Random springs in a harmonic bcc lattice: the zero-point energy

Atoms of mass 1 (A) and 3 (B) on an infinite bcc lattice with A atoms at the corners of cubes and B atoms at their centres move in three dimensions. A spring along the unit vector d costs ½K(d·(x_i − x_j))², with K = 1 to first neighbours (4 springs per atom). Independently, with probability 2/3, each spring has its stiffness multiplied by 1/9.
Bound the quantum ground-state energy per atom, e, with ħ = 1.

Bounds and ranges, including those in percent, are rounded outwards (lower ends down, upper ends up). Gaps and other percentages come from the printed bounds.

Let ξ = 1 or 1/9 be the factor on a spring's stiffness, so that ξ_k = ⟨ξᵏ⟩ = 11/27, 83/243, 731/2187, 6563/19683. With D the force-constant matrix in mass-weighted coordinates, e = ½ tr √D per atom. This is 1.8134 to 1.8157 if every ξ = 1, and 0.6044 to 0.6053 if every ξ = 1/9. It is jointly concave in the ξ's and, as a trace norm, jointly convex in their square roots. By Jensen's inequality, the uniform crystal with ξ = 11/27 gives e ≤ 1.159, and that with ξ = 25/81 = ⟨√ξ⟩² gives e ≥ 1.007. The latter is also the energy of two pure domains, up to rounding.

At most μ₀ = 3 modes per atom can have ω > 0. The moments μ_k = tr Dᵏ per atom are sums over closed walks on the springs. Staying on one has the weight K(1/m_i + 1/m_j), and stepping to another at the same atom ±K/m times the cosine of their angle. Using one spring j times brings a factor ξ_j:
μ₁ = (16/3)ξ₁ = 176/81
μ₂ = (64/9)ξ₂ + (200/27)ξ₁² = 72008/19683
μ₃ = (256/27)ξ₃ + (800/27)ξ₁ξ₂ + (1120/243)ξ₁³ ≈ 7.603966
μ₄ = (1024/81)ξ₄ + (12800/243)ξ₁ξ₃ + (67112/2187)ξ₂² + (94736/2187)ξ₁²ξ₂ − (8240/2187)ξ₁⁴ ≈ 17.32040

Now 2e sums ω over the modes, and μ_k sums ω²ᵏ. By Hölder's inequality, e ≤ ½√(μ₀μ₁) ≤ 1.277 and e ≥ ½√(μ₁³/μ₂) ≥ 0.837. Polynomials that are nonnegative for ω ≥ 0 and have no odd power beyond ω, summed over the modes, do better:
(ω − 0.5)²(ω − 1.5)²(ω² + 4ω + 4.75) = ω⁶ − 5.75ω⁴ + 14.6875ω² − 12ω + 2.671875 ≥ 0, so 24e ≤ 2.671875μ₀ + 14.6875μ₁ − 5.75μ₂ + μ₃, or e ≤ 1.105.
ω(ω − 1)²(ω − 1.5)²(124ω³ + 620ω² + 1111ω + 750) = 124ω⁸ − 842ω⁶ + 2155.75ω⁴ − 3125.25ω² + 1687.5ω ≥ 0, so 3375e ≥ 3125.25μ₁ − 2155.75μ₂ + 842μ₃ − 124μ₄, or e ≥ 0.935.

Such polynomials with n double roots need the moments up to μ_2n, and the best roots are Gauss nodes. The moments are exact, from an expansion in the fluctuations of ξ with the listed number of terms.
n | μ_2n/μ_(2n−1) | terms | e ≥ | e ≤ | gap/upper bound | seconds from n − 1 to n
2 | 2.28 | 8106 | 0.942 | 1.104 | 15% | 0.02
3 | 2.53 | 138234 | 0.997 | 1.075 | 7.3% | 0.4
4 | 2.68 | 2324466 | 1.017 | 1.065 | 4.5% | 10
In all, 1.017 ≤ e ≤ 1.065.

The random mixture lies 0.8% to 5.8% above two pure domains. At other probabilities, with n = 3 or the domains for the lower bound:
probability | μ₁ | μ₂ | e ≥ | e ≤ | excess over domains
0.1 | 656/135 | 12.558 | 1.692 (domains) | 1.727 | at most 2.1%
0.25 | 112/27 | 9.8363 | 1.517 | 1.569 | 0.2% to 3.9%
0.5 | 80/27 | 5.8857 | 1.211 | 1.282 | 0.04% to 6.05%
0.75 | 16/9 | 8/3 | 0.906 (domains) | 0.967 | at most 6.7%
0.9 | 16/15 | 88/81 | 0.725 (domains) | 0.768 | at most 5.9%